A one-dimensional complex A₃B with contact forces

The real line holds three bosons A of mass 9 and charge −1 and one particle B of mass 4 and charge 4. H = Σpᵢ²/2mᵢ + Σgᵢⱼδ(xᵢ − xⱼ) over six pairs (ħ = 1), with the charges' products g(AA) = 1 and g(AB) = −4. Is A₃B stable, and where is the bottom E of its spectrum?

Decimal bounds, including those on the margin of stability, are rounded outwards (lower ones down, upper ones up). Percentages come from the printed bounds.

A pair of reduced mass μ has the cusp exp(−κ|x|), with κ = −μg: κ(AA) = −1 × 9/2 = −9/2 and κ(AB) = 4 × 36/13 = 144/13. So AB is bound at −½ × 144/13 × 4 = −288/13.

Hall–Post: the internal kinetic energy is the sum of the pairs' relative ones with weights (mᵢ + mⱼ)/31, and each weight divides that pair's energy. Dropping the AA repulsion leaves E ≥ −3 × (288/13)/(13/31) = −26784/169 ≥ −158.4853.

Barta: E is at least the least Hψ/ψ of any positive ψ. The product ψ of the six cusps cancels every δ, and decays in each gap at the rate a = Σκ of the pairs spanning it. With vᵢ = −∂ᵢ ln ψ/mᵢ, the two orderings up to reflection have
ordering | a | v | Hψ/ψ = −Σ½mv² | probability
AAAB | 27/13, 171/13, 432/13 | −3/13, −16/13, −29/13, 108/13 | −81/338 − 1152/169 − 7569/338 − 23328/169 = −28305/169 | 1/17
AABA | 27/13, 171/13, 27/13 | −3/13, −16/13, 36/13, 3/13 | −81/338 − 1152/169 − 2592/169 − 81/338 = −3825/169 | 16/17
The least value, in AAAB, proves E ≥ −28305/169 ≥ −167.4853. The probabilities go as 1/Πa, and averaging gives E ≤ −405/13 ≤ −31.1538.

The v need not be a gradient. Squaring ∂ᵢ + mᵢvᵢ proves E ≥ −max Σ½mv² whenever the separation speeds of two neighbours, before and after their exchange, add up to at least −2g: −2 for AA and 8 for AB. The optimum rounds to this, with v reversed and negated in mirror images.
ordering | v | Σ½mv²
AAAB | 0, −0.68, −1.68, 5.29 | 70.7498
AABA | −1.27, −2.27, 1.73, 2.76 | 70.7111
In AAAB, for instance, AA has 2 × (−0.68) = −1.36, AA has 2 × (−1) = −2 and AB has 6.97 + 1.03 = 8 with AABA. Hence E ≥ −70.7498.

For an upper bound, let the rate in a gap depend freely on the two groups that it separates: a = 11.9 for A–A₂B, 26.1 for B–A₃ and 21.1 for A₂–AB.
ordering | probability | v | Σ½mv² | contacts Σga
AAAB | 0.3132 | −119/90, −46/45, −5/9, 6.525 | 99.11 | 11.9 + 21.1 − 104.4 = −71.4
AABA | 0.6868 | −119/90, −46/45, 2.3, 119/90 | 31.02 | 11.9 − 84.4 − 47.6 = −120.1
The unrounded entries give E ≤ −52.5087, and sums of 3, 8 and 24 such functions, with identical particles told apart and then symmetrized, give −55.5887, −56.5095 and −56.7680 (1.4 s).

Against E ≤ −56.7680, relative gaps are 179% for Hall–Post, 195% for Barta and 25% for the unrounded v, whose bound is −70.7319 (8 ms). Dropping the AA repulsion lowers that to −84.945. Uncertified, the optimum's multipliers (and the trial state) give probability 0.460 (0.625) to AABA and 0.540 (0.375) to AAAB, while ⟨δ⟩ is 2.84 (5.54) for AA and 12.50 (10.85) for AB.

The same bound on the fragments gives thresholds of at least −46.8229 for A + A₂B, −288/13 for A₂ + AB and 0 for B + A₃. So A₃B is stable, by at least 9.9451, or about 18% of |E|.